Testing whether energies add for a quadratic-plus-sextic potential on the line

A particle on the line has H = −d²/dx² + V with V = 9x⁶ + x²/4 (ħ²/2m = 1). E₀ is its lowest energy among odd states. Writing ψ = xf(|x|) makes f a radial function in 3 dimensions, with ∇²f = f″ + 2f′/x and weight x². Below, x stands for |x|. Let e₁ and e₂ be the corresponding energies with V replaced by V₁ = x²/4 and by V₂ = 9x⁶. Prove or refute the claim E₀ ≥ e₁ + e₂.

Bounds are rounded outwards (lower ones down, upper ones up). Percentages and bounds on e₁ + e₂ come from the rounded numbers as printed.

Adding the two Hamiltonians counts the kinetic energy twice, so the claim is not automatic. For real W(x), integrating ‖f′ + Wf‖² by parts gives H = A†A + U, with A = d/dx + W and U = V + div W − W², where div W = W′ + 2W/x (it is enough to treat f that vanish near x = 0). As A†A ≥ 0, H ≥ inf U, and a number lies under U if the difference can be written with no negative term.

For V₁. With W = ax, U = (1/4 − a²)x² + 3a, and inf U is largest near a = 0.500. For W = x/2,
  div W = 3/2 and W² = x²/4
  U = 3/2
so e₁ ≥ 3/2 = 1.5.

For V₂. With W = bx³ + ax, U = (9 − b²)x⁶ − 2abx⁴ + (5b − a²)x² + 3a, and inf U is largest near a = 2.40 and b = 1.73. For W = 9x³/5 + 12x/5,
  div W = 9x² + 36/5 and W² = 81x⁶/25 + 216x⁴/25 + 144x²/25
  U = 144x⁶/25 − 216x⁴/25 + 81x²/25 + 36/5
  U − 36/5 = 144x⁶/25 − 216x⁴/25 + 81x²/25 = (144/25)x²(x² − 3/4)² ≥ 0
so e₂ ≥ 36/5 = 7.2.

For V. The state f = e^(−ax²/2) has ⟨xⁿ⁺²⟩/⟨xⁿ⟩ = (n + 3)/(2a), and kinetic energy 3a/2. So ⟨H⟩ = 3a/2 + 945/(8a³) + 3/(8a), which has a minimum near a = 3.94, and a = 4 gives E₀ ≤ 6 + 945/512 + 3/32 = 4065/512 < 7.94.

So E₀ ≤ 7.94 < 8.70 ≤ e₁ + e₂, and the claim is false. Numerically (uncertified) e₁ ≈ 1.500, e₂ ≈ 7.515 and E₀ ≈ 7.618, so the sum is off by 18% of the height above the bottom of the well.